Beyond T2 with three-electron density matrices: cyanoacetylene (HCCCN) with C1–C2 at 2.4 Å, (8e, 8o)

The model geometry is linear, with these bond lengths in Å: C1–C2 1.20; C2–C3 1.37; C3–N 1.15; C1–H 1.05. From there C1–C2 is set to 2.4 Å, the pieces moving rigidly. H is the Coulomb Hamiltonian of 8 electrons in the 8 natural orbitals of a ¹A₁ CASSCF/cc-pVDZ solution, with 9 inner orbitals (7 a₁, 1 b₁, 1 b₂) kept full. This finite model is defined by its integrals in double precision, and its lower bounds say nothing about the continuum.

Orbitals (C2v labels; main atomic weights):
1 (a₁): σ(C1–H); C1 2s 42%, H 1s 40%
2 (a₁): σ(C1–C2); C1/C2 2p 54%, C2 2s 25%
3 (b₁), 4 (b₂): π(C1–C2); C1 2p 49%, C2 2p 46%
5 (b₁), 6 (b₂): π*(C1–C2); C1 2p 51%, C2 2p 44%
7 (a₁): σ*(C1–C2); C1 2p 26%, C2 2s 25%, C1 2s 23%
8 (a₁): σ*(C1–H); H 1s 53%, C1 2p 28%

The determinant Φ with occupations |22220000⟩ lies at −167.8743 hartree. E is H's lowest singlet eigenvalue, in millihartree (mEh) from there, and −E will be called the correlation energy. How much of the gap that the two-electron conditions leave do the four three-electron conditions close, and which of them matter?

Energy bounds are rounded outwards (lower ones down, upper ones up). The gaps and percentages that follow come from the printed numbers, except the last sentence's shares, which are rounded to add up to 100%.

⟨H⟩ is linear in the one- and two-electron density matrices (the moments), so its minimum under conditions that every state obeys is a lower bound, here certified in interval arithmetic. The minimizing moments are called the optimum. With annihilators a, occupations n = a†a and their total N, ⟨B†B⟩ ≥ 0 for any linear combination B of monomials aa (D), a†a† (Q) or a†a (G). For aaa (T1) or a†aa (T2), the three-electron terms cancel in ⟨B†B + BB†⟩ ≥ 0. The moments are spin-invariant, and obey the sum rules ⟨X(N − 8)⟩ = ⟨XS_z⟩ = 0 for X = 1 or a†a.

Full CI (492 ¹A₁ functions) gives a state Ψ with the leading weights |22220000⟩ 0.224, |22111100⟩ 0.139, |22200200⟩ 0.111, |22022000⟩ 0.111, |21121010⟩ 0.067, |21210110⟩ 0.067. With such a weight, Φ may lie well above the Hartree–Fock determinant, which would make relative gaps look smaller. Ψ proves E ≤ −462.637 and is numerically exact, so a lower bound's gap to that is its own slack. With two-electron moments alone:
conditions | E ≥ | gap | gap over −E | seconds
DQG | −486.8 | 24.163 | 5.2% | 0.1
DQG+T1 | −473.28 | 10.643 | 2.3% | 0.3
DQG+T1+T2 | −465.24 | 2.603 | 0.56% | 1.8

T1 and T2 each ask only that a sum of two squares be positive. With three-electron moments as further unknowns, each square can be held positive alone: ⟨B†B⟩ ≥ 0 for B of type aaa (D3) and a†a†a† (Q3), which add up to T1, and a†aa (E3) and a†a†a (F3), which add up to T2. The sum rules, now also with X = a†a†aa, tie the 56 electron triples to the 28 pairs. The unknowns grow from 352 to 4,488, and the new conditions are matrices of these sizes, by spatial symmetry.
operators | a₁ | a₂ | b₁ | b₂
D3, Q3, spin 1/2 | 52 | 32 | 42 | 42
D3, Q3, spin 3/2 | 12 | 16 | 14 | 14
E3, F3, spin 1/2 | 160 | 96 | 128 | 128
E3, F3, spin 3/2 | 64 | 48 | 56 | 56

Each line below adds some of them to DQG+T1+T2. An eigenvalue is the least value of a condition's mean square over B with coefficients of norm 1, and the last column has those below −10⁻⁵ of the conditions left out, at the optimum found. That optimum is uncertified. Its three-electron moments do not enter ⟨H⟩ and need not be unique, so one violated inequality can sometimes be mended at no cost, even where the whole condition cannot.
added | E ≥ | gap over −E | share of the DQG+T1+T2 gap closed | seconds | eigenvalues
D3 and Q3 | −464.99 | 0.51% | 9.6% | 43 | E3 −0.045, F3 −0.049
E3 | −463.502 | 0.19% | 67% | 48 | D3 −0.00012, Q3 −0.0013, F3 −0.0037
F3 | −463.275 | 0.14% | 75% | 48 | D3 −0.0021, Q3 −0.00031, E3 −0.0029
E3 and F3 | −462.944 | 0.066% | 88% | 59 | D3 −0.00004, Q3 −0.00009
all four | −462.934 | 0.064% | 89% | 58 | –

With D3 and Q3, the optimum violates F3, for example on orbitals 3, 4 [π(C1–C2)], 5, 6 [π*(C1–C2)] and 7 [σ*(C1–C2)]. Take B₁ = a†₆↓a†₇↑a₃↓, B₂ = a†₆↑a†₇↑a₃↑, B₃ = a†₄↓a†₇↑a₅↓ and B₄ = a†₄↑a†₇↑a₅↑.
rounded mean of | Ψ | optimum
B₁†B₁ = n₃↓(1−n₆↓)(1−n₇↑) = n₃↓ − n₃↓n₆↓ − n₃↓n₇↑ + n₃↓n₆↓n₇↑ | 0.322 | 0.344
B₂†B₂ = n₃↑(1−n₆↑)(1−n₇↑) | 0.313 | 0.313
B₃†B₃ = (1−n₄↓)n₅↓(1−n₇↑) | 0.137 | 0.130
B₄†B₄ = (1−n₄↑)n₅↑(1−n₇↑) | 0.143 | 0.123
B₁†B₂ = −(1−n₇↑)a†₃↓a†₆↑a₆↓a₃↑ | 0.043 | 0.027
B₁†B₃ = −(1−n₇↑)a†₃↓a†₄↓a₆↓a₅↓ | −0.081 | −0.083
B₁†B₄ = −(1−n₇↑)a†₃↓a†₄↑a₆↓a₅↑ | −0.174 | −0.178
B₂†B₃ = −(1−n₇↑)a†₃↑a†₄↓a₆↑a₅↓ | −0.174 | −0.178
B₂†B₄ = −(1−n₇↑)a†₃↑a†₄↑a₆↑a₅↑ | −0.081 | −0.078
B₃†B₄ = −(1−n₇↑)a†₄↑a†₅↓a₅↑a₄↓ | 0.043 | 0.027
For B = 2B₁ + 2B₂ + 3B₃ + 3B₄, the last column gives ⟨B†B⟩ = 4×0.344 + 4×0.313 + 9×0.130 + 9×0.123 + 8×0.027 − 12×0.083 − 12×0.178 − 12×0.178 − 12×0.078 + 18×0.027 = −0.597, against 0.058 in Ψ. T2 lets this pass, because the optimum's ⟨BB†⟩ is about 1.3, which makes up for it. Imposing this 4×4 block alone gains next to nothing.

With E3, the optimum violates F3, for example on orbitals 2 [σ(C1–C2)], 5 [π*(C1–C2)] and 7 [σ*(C1–C2)]. Take B₁ = a†₇↑a†₇↓a₅↓ and B₂ = a†₂↑a†₂↓a₅↓.
rounded mean of | Ψ | optimum
B₁†B₁ = n₅↓(1−n₇↑)(1−n₇↓) = n₅↓ − n₅↓n₇↑ − n₅↓n₇↓ + n₅↓n₇↑n₇↓ | 0.24459 | 0.24241
B₂†B₂ = (1−n₂↑)(1−n₂↓)n₅↓ | 0.05250 | 0.05275
B₁†B₂ = n₅↓a†₂↑a†₂↓a₇↓a₇↑ | −0.11276 | −0.11343
In the last column the cross term's size exceeds the Cauchy–Schwarz limit √(0.24241×0.05275) = 0.11308. For B = 4B₁ + 9B₂, ⟨B†B⟩ = 16×0.24241 + 81×0.05275 − 72×0.11343 = −0.01565, against 0.04722 in Ψ. T2 lets this pass, because the optimum's ⟨BB†⟩ is about 23, which makes up for it. Imposing this 2×2 block alone gains next to nothing.

With F3, the optimum violates E3, for example on orbitals 3, 4 [π(C1–C2)], 6 [π*(C1–C2)] and 8 [σ*(C1–H)]. Take B₁ = a†₃↓a₄↓a₄↑, B₂ = a†₃↓a₆↓a₆↑ and B₃ = a†₃↓a₈↓a₈↑.
rounded mean of | Ψ | optimum
B₁†B₁ = (1−n₃↓)n₄↑n₄↓ = n₄↑n₄↓ − n₃↓n₄↑n₄↓ | 0.16991 | 0.17133
B₂†B₂ = (1−n₃↓)n₆↑n₆↓ | 0.10025 | 0.10086
B₃†B₃ = (1−n₃↓)n₈↑n₈↓ | 0.00217 | 0.00216
B₁†B₂ = (1−n₃↓)a†₄↑a†₄↓a₆↓a₆↑ | −0.13029 | −0.13122
B₁†B₃ = (1−n₃↓)a†₄↑a†₄↓a₈↓a₈↑ | −0.00002 | −0.00057
B₂†B₃ = (1−n₃↓)a†₆↑a†₆↓a₈↓a₈↑ | 0.00006 | −0.00113
For B = 3B₁ + 4B₂ + 2B₃, the last column gives ⟨B†B⟩ = 9×0.17133 + 16×0.10086 + 4×0.00216 − 24×0.13122 − 12×0.00057 − 16×0.00113 = −0.00983, against 0.01563 in Ψ. T2 lets this pass, because the optimum's ⟨BB†⟩ is about 3.5, which makes up for it. Imposing this 3×3 block alone gains next to nothing.

The optima can be compared with Ψ. In this selection, n with no arrow counts both spins, and S is an orbital's spin.
rounded mean of | Ψ | all four | DQG+T1+T2 | DQG
n₁ | 1.980 | 1.980 | 1.978 | 1.965
n₂ | 1.538 | 1.540 | 1.558 | 1.617
n₃, n₄ | 1.206 | 1.210 | 1.225 | 1.263
n₅, n₆ | 0.789 | 0.784 | 0.744 | 0.670
n₇ | 0.473 | 0.474 | 0.507 | 0.521
n₈ | 0.018 | 0.018 | 0.020 | 0.030
a†₅↑a†₅↓a₃↓a₃↑ | −0.343 | −0.343 | −0.339 | −0.275
a†₇↑a†₇↓a₂↓a₂↑ | −0.279 | −0.278 | −0.269 | −0.251
a†₈↑a†₈↓a₁↓a₁↑ | −0.068 | −0.068 | −0.068 | −0.085
S₃·S₄ | −0.090 | −0.091 | −0.088 | −0.114
S₃·S₆ | −0.077 | −0.075 | −0.066 | −0.142

So −462.934 ≤ E ≤ −462.637. The three-electron conditions divide the gap by about 2.603/0.297 = 8.8, for 32 times the run time. What is left is the sum of the certificate's squares in Ψ. In the one found, before rounding, E3 holds 48%, F3 holds 48%, Q3 holds 3% and the others 1%.